Ising model on the stretched triangular lattice: how to share the energy among clusters

The infinite stretched triangular lattice consists of the integer points (x, y) with x + y even, with metric R² = x² + 5y². Each site has a spin σ = ±1, and H = Σ J σᵢσⱼ − Σ h σᵢ, counting each pair once, with couplings labelled by symmetry class.

class | R² | example | pairs per site
1 | 4 | (0,0) to (2,0) | 1
2 | 6 | (0,0) to (1,1) | 2
4 | 16 | (0,0) to (4,0) | 1

Bound the ground-state energy per site, E₀, for (J₁, J₂, J₄, h) = (6, 3, −2, 7), (3, 2, −1, 7) and (3, 2, 1, 13).

Lower bounds given as decimals are rounded down. Gaps come from the printed bounds.

With spatial averages M = ⟨σ⟩ and C = ⟨σᵢσⱼ⟩, the energy per site is E = J₁C₁ + 2J₂C₂ + J₄C₄ − hM. If a cluster's energy ε averages to E over its symmetry images, then E₀ ≥ min ε. Equal shares divide each coefficient by the number of such terms in the cluster. Optimized shares, from a linear program, move weight between terms that are congruent under the lattice's symmetries. Consistent marginals also allow differences of congruent products that are not in H, which average to zero too. Every bound is checked exactly on all states. The clusters need not be nested, and a site's letter also stands for its value.

sites | cluster | terms in M, C₁, C₂, C₄ | states up to symmetry
4 | a (0,0), b (2,0), c (−1,1), d (3,1) | 4, 1, 2, 1 | 10
6 | a (1,−1), b (−2,0), c (0,0), d (2,0), e (4,0), f (1,1) | 6, 3, 4, 2 | 30
7 | a (0,0), b (2,0), c (−1,1), d (1,1), e (3,1), f (0,2), g (2,2) | 7, 4, 8, 1 | 48
10 | a (−2,0), b (0,0), c (2,0), d (−3,1), e (−1,1), f (1,1), g (3,1), k (−2,2), l (0,2), m (2,2) | 10, 7, 12, 4 | 312
11 | a (−2,0), b (0,0), c (2,0), d (4,0), e (−1,1), f (1,1), g (3,1), k (−2,2), l (0,2), m (2,2), o (4,2) | 11, 8, 12, 5 | 576

The 6-site cluster can be checked by hand. The table below lists its states up to symmetry, with their sums of the terms in M, C₁, C₂, C₄, and their energies.
For (6, 3, −2, 7), equal shares for (M, C₁, C₂, C₄) are (−7/6, 2, 3/2, −1), which gives ε₁ ≥ −31/3. Adding (a + f) − (b + e), which averages to 0, gives ε₁′ ≥ −25/3.
For (3, 2, −1, 7), equal shares are (−7/6, 1, 1, −1/2), which gives ε₂ ≥ −19/3. Adding (1/3)(a + f) − (1/6)(b + e) − (1/6)(c + d), which averages to 0, gives ε₂′ ≥ −17/3.
For (3, 2, 1, 13), equal shares are (−13/6, 1, 1, 1/2), which gives ε₃ ≥ −31/3. Adding (2/3)(a + f) + (5/12)(b + e) − (13/12)(c + d) + (1/4)(bc + de) − (1/2)cd, which averages to 0, gives ε₃′ ≥ −7.

abcdef | sums of its terms | 6ε₁ | 3ε₁′ | 6ε₂ | 3ε₂′ | 6ε₃ | ε₃′
++++++ | 6, 3, 4, 2 | 18 | 9 | −6 | −3 | −30 | −5
+++++− | 4, 3, 0, 2 | −4 | −8 | −16 | −10 | −28 | −6
++++−+ | 4, 1, 4, 0 | 20 | 16 | 2 | 2 | −22 | −5
++++−− | 2, 1, 0, 0 | −2 | −1 | −8 | −5 | −20 | −6
+++−++ | 4, −1, 0, 0 | −40 | −20 | −34 | −16 | −58 | −7
+++−+− | 2, −1, 0, 0 | −26 | −19 | −20 | −11 | −32 | −4
+++−−+ | 2, 1, 0, −2 | 10 | 11 | −2 | 1 | −26 | −2
+++−−− | 0, 1, 0, −2 | 24 | 12 | 12 | 6 | 0 | 1
++−+−+ | 2, −3, 0, 2 | −62 | −25 | −38 | −17 | −38 | −5
++−+−− | 0, −3, 0, 2 | −48 | −24 | −24 | −12 | −12 | −2
++−−++ | 2, −1, −4, −2 | −50 | −25 | −38 | −17 | −62 | −7
++−−+− | 0, −1, 0, −2 | 0 | −6 | 0 | 0 | −12 | 0
++−−−+ | 0, 1, −4, 0 | −24 | −6 | −18 | −6 | −18 | 0
++−−−− | −2, 1, 0, 0 | 26 | 13 | 20 | 11 | 32 | 7
+−++−+ | 2, −1, 4, −2 | 22 | 23 | 10 | 7 | −14 | −5
+−++−− | 0, −1, 0, −2 | 0 | 6 | 0 | 0 | −12 | −6
+−+−−+ | 0, −1, 0, 0 | −12 | 6 | −6 | 0 | −6 | 0
+−+−−− | −2, −1, 0, 0 | 2 | 7 | 8 | 5 | 20 | 3
+−−−−+ | −2, 3, −4, 2 | 2 | 13 | 2 | 5 | 26 | 7
+−−−−− | −4, 3, 0, 2 | 52 | 32 | 40 | 22 | 76 | 14
−++++− | 2, 3, −4, 2 | −26 | −25 | −26 | −17 | −26 | −7
−+++−− | 0, 1, −4, 0 | −24 | −18 | −18 | −12 | −18 | −7
−++−+− | 0, −1, 0, 0 | −12 | −18 | −6 | −6 | −6 | −1
−++−−− | −2, 1, 0, −2 | 38 | 13 | 26 | 11 | 26 | 4
−+−+−− | −2, −3, 0, 2 | −34 | −23 | −10 | −7 | 14 | 1
−+−−+− | −2, −1, 4, −2 | 50 | 13 | 38 | 17 | 38 | 7
−+−−−− | −4, 1, 4, 0 | 76 | 32 | 58 | 28 | 82 | 14
−−++−− | −2, −1, −4, −2 | −22 | −11 | −10 | −7 | −10 | −7
−−+−−− | −4, −1, 0, 0 | 16 | 8 | 22 | 10 | 46 | 6
−−−−−− | −6, 3, 4, 2 | 102 | 51 | 78 | 39 | 126 | 21

For (6, 3, −2, 7), take σ = −1 only where x − y ≡ 0 mod 4 (2-site cell). Its moments (M, C₁, C₂, C₄) are (0, −1, 0, 1), so E₀ ≤ −8. The table gives a lowest state of each cluster under equal shares, and its lower bounds. Gaps, in brackets, are relative to the ordering energy (a uniformly random configuration’s energy minus this one’s), 8. Consistent marginals gain nothing over optimized shares on these clusters.

sites | lowest state | equal | optimized
4 | +−++ | −23/2 (44%) | −10 (25%)
6 | ++−+−+ | −31/3 (29%) | −25/3 (4.2%)
7 | +−+−++− | −9 (13%) | −8
10 | +−++−+−+−+ | −47/5 (18%) | −8
11 | +−+−+−++−+− | −95/11 (8.0%) | −8

So E₀ = −8. On 4 sites equal shares pick +−++, which, averaged over the cluster's symmetries, gives ⟨a⟩ = 0 but ⟨c⟩ = 1, although these are congruent.

For (3, 2, −1, 7), take σ = −1 only at (0,0), with periods (4,0), (2,2) (4-site cell). Its moments are (1/2, 0, 0, 1), so E₀ ≤ −9/2. Gaps, in brackets, are relative to the ordering energy, 9/2. Consistent marginals gain nothing over optimized shares on these clusters.

sites | lowest state | equal | optimized
4 | +−++ | −15/2 (67%) | −6 (33%)
6 | ++−+−+ | −19/3 (41%) | −17/3 (26%)
7 | +++−+++ | −6 (33%) | −9/2
10 | +−++−+−+−+ | −27/5 (20%) | −9/2
11 | ++++−+−++++ | −349/66 (18%) | −9/2

So E₀ = −9/2.

For (3, 2, 1, 13), take σ = −1 only where x ≡ 0 mod 3 (3-site cell). Its moments are (1/3, −1/3, −1/3, −1/3), so E₀ ≤ −7. Gaps, in brackets, are relative to the ordering energy, 7. Consistent marginals gain nothing over optimized shares on these clusters.

sites | lowest state | equal | optimized
4 | +−++ | −17/2 (21%) | −8 (14%)
6 | ++−−++ | −31/3 (48%) | −7
7 | +++−+++ | −58/7 (18%) | −7
10 | ++++−−++++ | −824/105 (12%) | −7
11 | ++−+−++++−+ | −8.193 (17%) | −7

So E₀ = −7.

The linear programs for the two largest clusters took 0.2 s on 10 sites and 0.3 s on 11 sites.